Random isotopes in a harmonic trellis lattice: the zero-point energy

Atoms of mass 1 on the infinite trellis lattice (the 3.3.3.4.4 tiling, of ladders joined by zigzag bonds) have one displacement x each. A site has 2 leg bonds, 1 rung bond and 2 zigzag bonds. A bond costs ½K(x_i − x_j)², with K = 2 (leg), 2 (rung) and 1 (zigzag), and each site has a tether 4x². Independently, with probability 1/2, each atom has its mass multiplied by 1/4.
Bound the quantum ground-state energy per atom, e, with ħ = 1.

Bounds and ranges, including those in percent, are rounded outwards (lower ends down, upper ends up). Gaps and other percentages come from the printed bounds.

Let ξ = 1 or 4 be the factor on an atom's inverse mass, so that ξ_k = ⟨ξᵏ⟩ = 5/2, 17/2, 65/2, 257/2. With D the force-constant matrix in mass-weighted coordinates, e = ½ tr √D per atom. This is 1.985338 to 1.985339 if every ξ = 1, and 3.970677 to 3.970678 if every ξ = 4. It is jointly concave in the ξ's and, as a trace norm, jointly convex in their square roots. By Jensen's inequality, the uniform crystal with ξ = 5/2 gives e ≤ 3.140, and that with ξ = 9/4 = ⟨√ξ⟩² gives e ≥ 2.978. The latter is also the energy of two pure domains, up to rounding.

At most μ₀ = 1 mode per atom can have ω > 0. The moments μ_k = tr Dᵏ per atom are sums over closed walks on the atoms. Staying has the weight 16/m, and stepping along a bond −K/m. Using one atom j times brings a factor ξ_j:
μ₁ = 16ξ₁ = 40
μ₂ = 256ξ₂ + 14ξ₁² = 4527/2
μ₃ = 4096ξ₃ + 672ξ₁ξ₂ − 12ξ₁³ = 294425/2
μ₄ = 65536ξ₄ + 14336ξ₁ξ₃ + 7218ξ₂² − 476ξ₁²ξ₂ + 96ξ₁⁴ = 10086139

Now 2e sums ω over the modes, and μ_k sums ω²ᵏ. By Hölder's inequality, e ≤ ½√(μ₀μ₁) ≤ 3.1623 and e ≥ ½√(μ₁³/μ₂) ≥ 2.6587. Polynomials that are nonnegative for ω ≥ 0 and have no odd power beyond ω, summed over the modes, do better:
(ω − 4)²(ω − 8)²(ω² + 24ω + 176) = ω⁶ − 192ω⁴ + 19200ω² − 110592ω + 180224 ≥ 0, so 221184e ≤ 180224μ₀ + 19200μ₁ − 192μ₂ + μ₃, or e ≤ 2.9878.
ω(ω − 5)²(ω − 8)²(209ω³ + 5434ω² + 50441ω + 175760) = 209ω⁸ − 38802ω⁶ + 2673089ω⁴ − 102084800ω² + 281216000ω ≥ 0, so 562432000e ≥ 102084800μ₁ − 2673089μ₂ + 38802μ₃ − 209μ₄, or e ≥ 2.9105.

Such polynomials with n double roots need the moments up to μ_2n, and the best roots are Gauss nodes. The moments are exact, from an expansion in the fluctuations of ξ with the listed number of terms.
n | μ_2n/μ_(2n−1) | terms | e ≥ | e ≤ | gap/upper bound | seconds from n − 1 to n
2 | 68.5 | 689 | 2.925 | 2.987 | 2.1% | 0.004
3 | 71.6 | 4363 | 2.9735 | 2.9801 | 0.22% | 0.009
4 | 73.6 | 25641 | 2.97744 | 2.97948 | 0.068% | 0.04
5 | 75.2 | 143191 | 2.97889 | 2.97930 | 0.014% | 0.2
6 | 76.4 | 780843 | 2.979219 | 2.979280 | 0.0020% | 3
In all, 2.979219 ≤ e ≤ 2.979280.

The random mixture lies 0.040% to 0.043% above two pure domains, so zero-point motion strictly favours demixing. At other probabilities, with n = 5:
probability | μ₁ | μ₂ | e ≥ | e ≤ | excess over domains
0.1 | 20.8 | 663.66 | 2.18402 | 2.18435 | 0.006% to 0.022%
0.25 | 28 | 1258.875 | 2.482358 | 2.482640 | 0.02% to 0.04%
0.75 | 52 | 3283.875 | 3.475053 | 3.475320 | 0.020% to 0.029%
0.9 | 59.2 | 3903.66 | 3.772533 | 3.772611 | 0.010% to 0.013%